Handy–Bessis bounds for a symmetric top in the potential −25 cos θ − 8 cos²θ − 3 cos⁴θ, with M = 3 and K = −1

A symmetric top, whose axis is at an angle θ to a field, has H = J² + V with V = −25 cos θ − 8 cos²θ − 3 cos⁴θ. Energies are in units of the rotational constant B, and leave out the constant (A − B)K². The angular momentum is M = 3 about the field and K = −1 about the axis, and J is not truncated. Bound the lowest level of this sector, E₀.

Bounds, including derived ones, are rounded outwards (lower ones down, upper ones up). Widths and widening factors come from the printed numbers, and keep two significant digits.

Let z = cos θ, with a prime for d/dz. The lowest state has no node, so μₜ = ∫zᵗ Gψ dz, with G = (1 − z)² (1 + z), are the moments of a positive measure. For a test function Gh, (H − E)Gh = GR with
  R = (z² − 1)h″ + (8z + 2)h′ + (−3z⁴ − 8z² − 25z + 12 − E)h.
At E = E₀, ∫GRψ dz = 0. Taking h = zᵗ gives
  −3μₜ₊₄ − 8μₜ₊₂ − 25μₜ₊₁ + [(t + 3)(t + 4) − E]μₜ + 2tμₜ₋₁ − t(t − 1)μₜ₋₂ = 0
With μ₀ = 1, in terms of E, μ₁, μ₂ and μ₃,
  μ₄ = (12 − E − 25μ₁ − 8μ₂)/3
  μ₅ = (2 + 20μ₁ − Eμ₁ − 25μ₂ − 8μ₃)/3
  μ₆ = (−102 + 8E + 212μ₁ + 154μ₂ − 3Eμ₂ − 75μ₃)/9
  μ₇ = (−316 + 25E + 447μ₁ + 8Eμ₁ + 418μ₂ + 190μ₃ − 3Eμ₃)/9

Their Hankel matrix must be positive, also when weighted by 1 − z². For instance,
  μ₂μ₄ − μ₃² = (12μ₂ − Eμ₂ − 25μ₁μ₂ − 8μ₂² − 3μ₃²)/3 ≥ 0
Where that fails, some h has R > 0, which the integral above forbids at E₀. At E = 5,
  h = z⁴ + 0.4z² + 0.14z + 0.14
  h′ = 4z³ + 0.8z + 0.14
  h″ = 12z² + 0.8
  R = −3z⁸ − 9.2z⁶ − 25.42z⁵ + 47.38z⁴ − 3.12z³ − 6.62z² + 0.2z + 0.46
R is positive for −1 < z < 1, with minimum 0.14 at z ≈ 0.335. As h > 0 too, the local energy E + R/h exceeds E, and E₀ > 5 (Barta).
At E = 8.61,
  h = z⁸ + 2z⁷ + 2.6z⁶ + 4.4z⁵ + 7.1z⁴ + 9.04z³ + 8.76z² + 5.675z + 1.828
  h′ = 8z⁷ + 14z⁶ + 15.6z⁵ + 22z⁴ + 28.4z³ + 27.12z² + 17.52z + 5.675
  h″ = 56z⁶ + 84z⁵ + 78z⁴ + 88z³ + 85.2z² + 54.24z + 17.52
  R = −3z¹² − 6z¹¹ − 15.8z¹⁰ − 54.2z⁹ + 31.29z⁸ + 91.46z⁷ − 9.466z⁶ − 40.729z⁵ + 0.905z⁴ + 6.2456z³ − 0.0826z² − 0.26175z + 0.02692
R is positive for −1 < z < 1, with minimum 0.0017 at z ≈ −0.372. Also h > 0, so E₀ > 8.61.
At E = 10,
  h = −z⁴ − 3z³ − 3z² − 2z − 0.6
  h′ = −4z³ − 9z² − 6z − 2
  h″ = −12z² − 18z − 6
  R = 3z⁸ + 9z⁷ + 17z⁶ + 55z⁵ + 54.8z⁴ − 13z³ − 11.2z² + z + 0.8
R is positive for −1 < z < 1, with minimum 0.16 at z ≈ −0.309. Here h changes sign at z ≈ −0.550. Kept only where h < 0, so that hR < 0, the test function is a trial state of energy below E, so E₀ < 10.
At E = 8.75,
  h = −z⁶ − 3z⁵ − 4z⁴ − 5z³ − 4.9z² − 3.23z − 1.022
  h′ = −6z⁵ − 15z⁴ − 16z³ − 15z² − 9.8z − 3.23
  h″ = −30z⁴ − 60z³ − 48z² − 30z − 9.8
  R = 3z¹⁰ + 9z⁹ + 20z⁸ + 64z⁷ + 40.45z⁶ − 52.06z⁵ − 21.734z⁴ + 10.09z³ + 2.801z² − 0.3875z + 0.0185
R is positive for −1 < z < 1, with minimum 0.0071 at z ≈ 0.0556. Here h changes sign at z ≈ −0.725, so E₀ < 8.75.
The table has the best bounds found as more moments are used, each with an exactly checked h. Diagonalization guides the search for E. The interval's width is relative to the first excitation energy in this sector, E₁ − E₀ ≈ 11.0.

moments up to | matrix size | E₀ | width | seconds
z⁴ | 3 | [−24.3, 26.2] | 4.6 | 0.03
z⁶ | 4 | [−4.5, 14.5] | 1.7 | 0.04
z⁸ | 5 | [5.8, 9.6] | 0.35 | 0.04
z¹⁰ | 6 | [8.41, 8.72] | 0.028 | 0.05
z¹² | 7 | [8.614, 8.633] | 0.0017 | 0.05
z¹⁴ | 8 | [8.6256, 8.62648] | 8.0×10⁻⁵ | 0.07
z¹⁶ | 9 | [8.626136, 8.626170] | 3.1×10⁻⁶ | 0.08
z²⁰ | 11 | [8.6261563, 8.6261564] | 9.1×10⁻⁹ | 0.1

With moments up to z¹⁰: leaving out the matrix weighted by 1 − z² widens the interval to [−326.5, 10.3], by a factor of 1100.

Perturbation theory about the free top multiplies its lowest state by 1 + h₁ + h₂ + …, with
  h₁ = (11339z + 1964z² − 72z³ + 270z⁴)/3960
Its partial sums, of the terms as rounded, compare with the best bounds on E₀ as follows.

order | energy term | sum | (sum − nearer bound)/(E₁ − E₀)
0 and 1 | 2209/132 ≈ 16.735 | 16.735 | 0.74
2 | ≈ −5.909 | 10.826 | 0.20
3 | ≈ −3.707 | 7.119 | −0.14
4 | ≈ −0.977 | 6.142 | −0.23
5 | ≈ 1.572 | 7.714 | −0.083
6 | ≈ 2.563 | 10.277 | 0.15

Let E* be the lowest level for M = 4. With test functions (1 − z)^(5/2) (1 + z)^(3/2) h,
  R = (z² − 1)h″ + (10z + 2)h′ + (−3z⁴ − 8z² − 25z + 20 − E)h
  −3μₜ₊₄ − 8μₜ₊₂ − 25μₜ₊₁ + [(t + 4)(t + 5) − E]μₜ + 2tμₜ₋₁ − t(t − 1)μₜ₋₂ = 0
  μ₄ = (20 − E − 25μ₁ − 8μ₂)/3
  μ₅ = (2 + 30μ₁ − Eμ₁ − 25μ₂ − 8μ₃)/3
  μ₆ = (−166 + 8E + 212μ₁ + 190μ₂ − 3Eμ₂ − 75μ₃)/9
At E = 18.27,
  h = z⁶ + z⁵ + 1.3z⁴ + 2z³ + 2.26z² + 1.68z + 0.675
  h′ = 6z⁵ + 5z⁴ + 5.2z³ + 6z² + 4.52z + 1.68
  h″ = 30z⁴ + 20z³ + 15.6z² + 12z + 4.52
  R = −3z¹⁰ − 3z⁹ − 11.9z⁸ − 39z⁷ + 49.55z⁶ + 30.19z⁵ − 20.256z⁴ − 4.08z³ + 2.6298z² − 0.1286z + 0.00775
R is positive for −1 < z < 1, with minimum 0.0061 at z ≈ 0.0263. Also h > 0, so E* > 18.27.
At E = 19,
  h = −z⁴ − 3z³ − 3.6z² − 2.8z − 1.09
  h′ = −4z³ − 9z² − 7.2z − 2.8
  h″ = −12z² − 18z − 7.2
  R = 3z⁸ + 9z⁷ + 18.8z⁶ + 57.4z⁵ + 54.07z⁴ − 6.6z³ − 10.08z² + 0.05z + 0.51
R is positive for −1 < z < 1, with minimum 0.029 at z ≈ 0.288. Here h changes sign at z ≈ −0.837, so E* < 19.
Moments up to z²⁰ put E* in [18.4065305, 18.4065306], and E* − E₀ in [9.7803741, 9.7803743].